Uncertainty principles compared for a cubic-plus-quartic potential in three dimensions

(a) A particle in three dimensions has H = −∇² + V with V = 4r⁴ + r³/4 (ħ²/2m = 1). E₀ is its lowest energy with angular momentum ℓ = 1. Find which inequalities for the kinetic energy T bound E₀, and how well.
(b) As in (a), with V = 4r⁴ + 2r³.

Bounds are rounded outwards (lower ones down, upper ones up). Gaps and percentages come from the rounded numbers as printed.

(a) Writing ψ = rYf(r), with Y a spherical harmonic, makes f a radial function in 5 dimensions, with ∇²f = f″ + 4f′/r and weight r⁴.

The radial field r^q has divergence (q + 4)r^(q − 1), so Cauchy–Schwarz gives 4T⟨r^(2q)⟩ ≥ (q + 4)²⟨r^(q − 1)⟩². The power means ⟨r^k⟩^(1/k) grow with k.

Hardy, q = −1. T ≥ (9/4)⟨1/r²⟩, so H ≥ U = 4r⁴ + r³/4 + 9/(4r²), and
  r²(U − 26/5) = 4r⁶ + r⁵/4 − 26r²/5 + 9/4 = (r − 4/5)²(4r⁴ + 133r³/20 + 202r²/25 + 1084r/125 + 438/125) + 176r/3125 + 93/12500 ≥ 0
gives E₀ ≥ 26/5 = 5.2.

Coulomb, q = 0. With s = 1/⟨1/r⟩, T ≥ 4/s², while ⟨r⁴⟩ ≥ s⁴ and ⟨r³⟩ ≥ s³. So ⟨H⟩ ≥ F = 4s⁴ + s³/4 + 4/s², and
  s²(F − 23/3) = 4s⁶ + s⁵/4 − 23s²/3 + 4 = s(s − 7/8)²(4s³ + 29s²/4 + 77s/8 + 2891/256) + (14521/3072)(s − 11/12)² + 2917s/147456 + 12431/442368 ≥ 0
gives E₀ ≥ 23/3 > 7.66.

Heisenberg, q = 1. With s = √⟨r²⟩, T ≥ 25/(4s²), while ⟨r⁴⟩ ≥ s⁴ and ⟨r³⟩ ≥ s³. So ⟨H⟩ ≥ F = 4s⁴ + s³/4 + 25/(4s²), and
  s²(F − 83/8) = 4s⁶ + s⁵/4 − 83s²/8 + 25/4 = (s − 19/20)²(4s⁴ + 157s³/20 + 2261s²/200 + 115159s/8000 + 2609/400) + (1/4)(s − 6/5)² + 4401s/3200000 + 551/160000 ≥ 0
gives E₀ ≥ 83/8 > 10.37.

Upper bound. The mean energy of any trial state is at least E₀. The state f = e^(−a²r²/2) has ⟨rⁿ⁺²⟩/⟨rⁿ⟩ = (n + 5)/(2a²) and ⟨r⟩ = 8/(3√π·a), and kinetic energy 5a²/2. So ⟨H⟩ = 5a²/2 + 35/a⁴ + 2/(√π·a³), which has a minimum near a = 1.75, and a = 7/4 gives E₀ ≤ 245/32 + 1280/343 + 128/(343√π) < 11.60.

So 10.37 ≤ E₀ ≤ 11.60, a gap of 11% of the height above the bottom of the well. Numerically (uncertified) E₀ ≈ 11.497. On the same scale the lower bounds 5.20, 7.66 and 10.37 miss it by 55%, 33% and 9.8%, and the upper by 0.90%.

(b) Hardy, q = −1. T ≥ (9/4)⟨1/r²⟩, so H ≥ U = 4r⁴ + 2r³ + 9/(4r²), and
  r²(U − 97/16) = 4r⁶ + 2r⁵ − 97r²/16 + 9/4 = (r − 3/4)²(4r⁴ + 8r³ + 39r²/4 + 81r/8 + 599/192) + (25/48)(r − 39/40)² ≥ 0
gives E₀ ≥ 97/16 > 6.06.

Coulomb, q = 0. With s = 1/⟨1/r⟩, T ≥ 4/s², while ⟨r⁴⟩ ≥ s⁴ and ⟨r³⟩ ≥ s³. So ⟨H⟩ ≥ F = 4s⁴ + 2s³ + 4/s², and
  s²(F − 35/4) = 4s⁶ + 2s⁵ − 35s²/4 + 4 = (s − 5/6)²(4s⁴ + 26s³/3 + 35s²/3 + 725s/54 + 7079/1296) + (1/16)(s − 95/54)² + 13/972 ≥ 0
gives E₀ ≥ 35/4 = 8.75.

Heisenberg, q = 1. With s = √⟨r²⟩, T ≥ 25/(4s²), while ⟨r⁴⟩ ≥ s⁴ and ⟨r³⟩ ≥ s³. So ⟨H⟩ ≥ F = 4s⁴ + 2s³ + 25/(4s²), and
  s²(F − 47/4) = 4s⁶ + 2s⁵ − 47s²/4 + 25/4 = (s − 11/12)²(4s⁴ + 28s³/3 + 55s²/4 + 3751s/216 + 2765/5184) + 8(s − 4411/5184)² + 65473/6718464 ≥ 0
gives E₀ ≥ 47/4 = 11.75.

Upper bound. The state f = e^(−a²r²/2) has ⟨rⁿ⁺²⟩/⟨rⁿ⟩ = (n + 5)/(2a²) and ⟨r⟩ = 8/(3√π·a), and kinetic energy 5a²/2. So ⟨H⟩ = 5a²/2 + 35/a⁴ + 16/(√π·a³), which has a minimum near a = 1.83, and a = 9/5 gives E₀ ≤ 81/10 + 21875/6561 + 2000/(729√π) < 12.99.

So 11.75 ≤ E₀ ≤ 12.99, a gap of 9.6% of the height above the bottom of the well. Numerically (uncertified) E₀ ≈ 12.877. On the same scale the lower bounds 6.06, 8.75 and 11.75 miss it by 53%, 32% and 8.8%, and the upper by 0.88%.